Thermal correlation of the spin-½ Ising antiferromagnet in a tilted field on the honeycomb lattice at T = 6

The infinite honeycomb lattice has sites A and B in each cell (x,y). The bonds are A–B, A–B(−1,0), A–B(0,−1) and their translates, where a bare letter means cell 0. Each site has Pauli matrices X, Y, Z, and H is the sum of ZᵢZⱼ over bonds and −2 Xᵢ − 2 Zᵢ over sites. Bound ⟨Z₁Z₂⟩, where spin 1 is on A and spin 2 is on B, in any equilibrium state at temperature T = 6 that has all of H's symmetries.

Bounds are rounded outwards (lower ones down, upper ones up), unless marked "about". Gaps come from the printed numbers.

In equilibrium no local operator a can lower the free energy, which gives the energy–entropy balance ⟨a†[H,a]⟩/T ≥ ⟨a†a⟩ ln(⟨a†a⟩/⟨aa†⟩). The right side is convex, and so at least its tangent (1 + t)⟨a†a⟩ − c⟨aa†⟩ whenever c ≥ eᵗ.

Number the nearby sites 3 = B(−1,0), 4 = B(0,−1), 5 = A(1,0), 6 = A(0,1). Then [H, X₁] = 2iY₁Z₂ + 2iY₁Z₃ + 2iY₁Z₄ − 4iY₁ and [H, Z₁] = 4iY₁, and so on. Symmetry, with complex conjugation, reduces the averages needed below to m₁ = ⟨Z₁Z₂⟩, m₂ = ⟨X₁⟩, m₃ = ⟨X₁Z₂⟩, m₄ = ⟨Z₁⟩, m₅ = ⟨Z₁Z₂Z₃⟩ and m₆ = ⟨Z₂Z₃⟩. Each inequality is scaled to whole numbers.

For a lower bound:
a = X₂ + iY₂ + Z₂ + iZ₁Y₂ has ⟨a†a⟩ = 4 − 2m₁ + 2m₂ + 2m₃, ⟨aa†⟩ = 4 + 2m₁ − 2m₂ − 2m₃ + 4m₄ and ⟨a†[H,a]⟩ = 4 − 10m₁ + 12m₂ + 14m₃ + 16m₄ − 8m₅ + 8m₆, and with t = 1/2, c = 5/3 gives 4 + 14m₁ − 13m₂ − 12m₃ + 28m₄ − 4m₅ + 4m₆ ≥ 0.
a = X₂ + iY₂ + Z₁X₂ + iZ₁Y₂ has ⟨a†a⟩ = 4 − 4m₁, ⟨aa†⟩ = 4 + 4m₁ + 8m₄ and ⟨a†[H,a]⟩ = −8 − 8m₁ + 16m₂ + 16m₄ − 16m₅ + 16m₆, and with t = 1/2, c = 5/3 gives −1 + 17m₁ + 4m₂ + 24m₄ − 4m₅ + 4m₆ ≥ 0.
a = X₁X₂ + iX₁Y₂ + iY₁X₂ − Y₁Y₂ has ⟨a†a⟩ = 4 + 4m₁ − 8m₄, ⟨aa†⟩ = 4 + 4m₁ + 8m₄ and ⟨a†[H,a]⟩ = −32 − 64m₁ + 16m₂ − 16m₃ + 96m₄ + 32m₅ − 32m₆, and with t = −1, c = 3/8 gives −23 − 55m₁ + 16m₂ − 16m₃ + 114m₄ + 32m₅ − 32m₆ ≥ 0.
a = X₂ − iY₂ − Z₁X₂ + iZ₁Y₂ has ⟨a†a⟩ = 4 − 4m₁, ⟨aa†⟩ = 4 + 4m₁ − 8m₄ and ⟨a†[H,a]⟩ = 24 − 40m₁ + 16m₂ − 16m₄ + 16m₅ + 16m₆, and with t = 3/2, c = 9/2 gives 9 + 16m₁ + 2m₂ − 29m₄ + 2m₅ + 2m₆ ≥ 0.
Stationarity, ⟨[H, Y₂]⟩ = 0, gives −2m₂ + 3m₃ + 2m₄ = 0.
Added with weights 5, 14, 1, 22, 25, these make 181 + 605m₁ + m₂ − m₃ + 2m₄ + 88m₆ ≥ 0. As no m exceeds 1 in size, m₁ ≥ −273/605, about −0.451.

For an upper bound:
a = X₂ + Z₂ has ⟨a†a⟩ = 2, ⟨aa†⟩ = 2 and ⟨a†[H,a]⟩ = −6m₁ + 6m₃, and with t = 0, c = 1 gives −m₁ + m₃ ≥ 0.
a = X₂ + iY₂ has ⟨a†a⟩ = 2 − 2m₄, ⟨aa†⟩ = 2 + 2m₄ and ⟨a†[H,a]⟩ = −8 − 12m₁ + 4m₂ + 20m₄, and with t = −1/4, c = 11/14 gives −53 − 84m₁ + 28m₂ + 269m₄ ≥ 0.
a = −iY₂ − Z₂ has ⟨a†a⟩ = 2 + 2m₂, ⟨aa†⟩ = 2 − 2m₂ and ⟨a†[H,a]⟩ = 8 − 6m₁ + 8m₂ + 4m₄, and with t = 1/2, c = 5/3 gives 5 − 3m₁ − 15m₂ + 2m₄ ≥ 0.
Stationarity, ⟨[H, Y₂]⟩ = 0, gives 2m₂ − 3m₃ − 2m₄ = 0.
Added with weights 470, 1, 23, 157, these make 62 − 623m₁ − 3m₂ − m₃ + m₄ ≥ 0. As no m exceeds 1 in size, m₁ ≤ 67/623, about 0.108.

Imposing this for every a on k connected sites, at 12 equally spaced t up to ±1.1, with stationarity and positive density matrices on k + 1 sites, is a semidefinite program. Gaps are relative to the size of the last interval's midpoint, −0.111.
k | shapes of k sites | unknown averages | m₁ ≥ | m₁ ≤ | gap | time
1 | 1 | 6 | −0.971 | 0.053 | 923% | 0.08 s
2 | 1 | 20 | −0.262 | −0.026 | 213% | 0.2 s
3 | 1 | 128 | −0.165 | −0.057 | 97% | 3 s

At k = 3, the range is [−0.686, 0.850] without the balance inequalities, [−0.269, −0.037] with only the negative t, [−0.170, −0.046] with only the positive t, and [−0.173, −0.054] with four t up to ±0.9. Leaving out stationarity gives [−0.186, −0.043]. At other temperatures, with the t spaced to suit, it is [−0.040, −0.032] at T = 24, [−0.080, −0.049] at T = 12, [−0.302, −0.045] at T = 3 and [−0.362, −0.019] at T = 3/2.